A stack of four layers of electrons

Fermions with the Coulomb interaction fill parallel planes, each with density 1/(πr_s²) and a neutralizing background in that plane, with no tunnelling. In Hartree units, we bound the ground-state energy per particle, ε, for d = 10, 20 and 40.

Layer | Height z | Charge | r_s | Flavours | Mass
1 | 0 | −1 | 15 | 1 | 1
2 | d | −1 | 15 | 2 | 5
3 | 2d | −1 | 20 | 2 | 5
4 | 3d | −1 | 40 | 6 | 2

Bounds on ε are rounded outwards (lower ones down, upper ones up). Gaps and the trial's gain come from the printed numbers.

A layer with ν flavours has kinetic energy at least t = 1/(ν m r_s²), and its Fermi sea has the exchange energy −8/(3π√ν r_s). From above, each layer is independently a sea, a polarized sea or a crystal (a polarized determinant of Gaussians on a triangular lattice). Let x be its share of the particles.

Layer | Share x | t | Exchange | Best state | Kinetic | Potential
1 | 64/173 | 0.00444 | −0.0566 | crystal | 0.00890 | −0.06627
2 | 64/173 | 0.000444 | −0.0400 | crystal | 0.00339 | −0.07004
3 | 36/173 | 0.000250 | −0.0300 | crystal | 0.00225 | −0.05298
4 | 9/173 | 0.0000521 | −0.00866 | crystal | 0.00141 | −0.02649
So Σxt = 0.00186 and ε ≤ −0.0577.

From below (Onsager, Lieb–Narnhofer), smear each charge of layer i, and its background, over a ball of radius Rᵢ, and let zᵢⱼ be the layers' distances. By Newton's theorem that can only lower repulsion. The smeared energy is positive, once the self-energies 3x/(5R) are added. A sheet's potential is −2πn|z|, so unsmearing the backgrounds costs xᵢ⟨|zᵢⱼ + h − h′| − zᵢⱼ⟩/r_s,j² for each ordered pair of layers, h and h′ being heights in their balls. Within a layer that's 18xR/(35r_s²). For hollow shells 3/5 and 18/35 become 1/2 and 2/3.

d = 10 | 1 | 2 | 3 | 4
R | 13.2 | 12.3 | 14.6 | 19.4
R/r_s | 0.88 | 0.82 | 0.73 | 0.49
self-energy | 0.01682 | 0.01805 | 0.00855 | 0.00161
own background | 0.01116 | 0.01040 | 0.00391 | 0.00032
The overlap 1–2 (13.2 + 12.3 > 10) costs 0.00263, 2–3 (12.3 + 14.6 > 10) costs 0.00183, 3–4 (14.6 + 19.4 > 10) costs 0.00055, 2–4 (12.3 + 19.4 > 20) costs 0.00005 and 1–3 (13.2 + 14.6 > 20) costs 0.00004. The remaining overlap 1–4 costs less than 0.00001. So ε ≥ 0.00186 − 0.04503 − 0.02579 − 0.00511, which certifies −0.0741.

d = 20 | 1 | 2 | 3 | 4
R | 15.5 | 15 | 18.5 | 26.3
R/r_s | 1.0 | 1.0 | 0.93 | 0.66
self-energy | 0.01432 | 0.01480 | 0.00675 | 0.00119
own background | 0.01311 | 0.01268 | 0.00495 | 0.00044
The overlap 2–3 (15 + 18.5 > 20) costs 0.00030, 3–4 (18.5 + 26.3 > 20) costs 0.00025 and 1–2 (15.5 + 15 > 20) costs 0.00023. The remaining overlap 2–4 costs less than 0.00001. So ε ≥ 0.00186 − 0.03706 − 0.03118 − 0.00079, which certifies −0.0672.

d = 40 | 1 | 2 | 3 | 4
R | 16.2 | 16.2 | 21.4 | 37.4
R/r_s | 1.1 | 1.1 | 1.1 | 0.94
self-energy | 0.01370 | 0.01370 | 0.00583 | 0.00083
own background | 0.01370 | 0.01370 | 0.00573 | 0.00063
The overlap 3–4 (21.4 + 37.4 > 40) costs 0.00003. So ε ≥ 0.00186 − 0.03406 − 0.03376 − 0.00003, which certifies −0.0660.

ε ≥ | d = 10 | d = 20 | d = 40
equal shells | −0.0781 (R = 10.5) | −0.0705 (R = 12.9) | −0.0698 (R = 14)
unequal shells | −0.0775 | −0.0698 | −0.0687
unequal balls | −0.0741 | −0.0672 | −0.0660
best gap/0.0596, the trial's gain over Σxt | 28% | 16% | 14%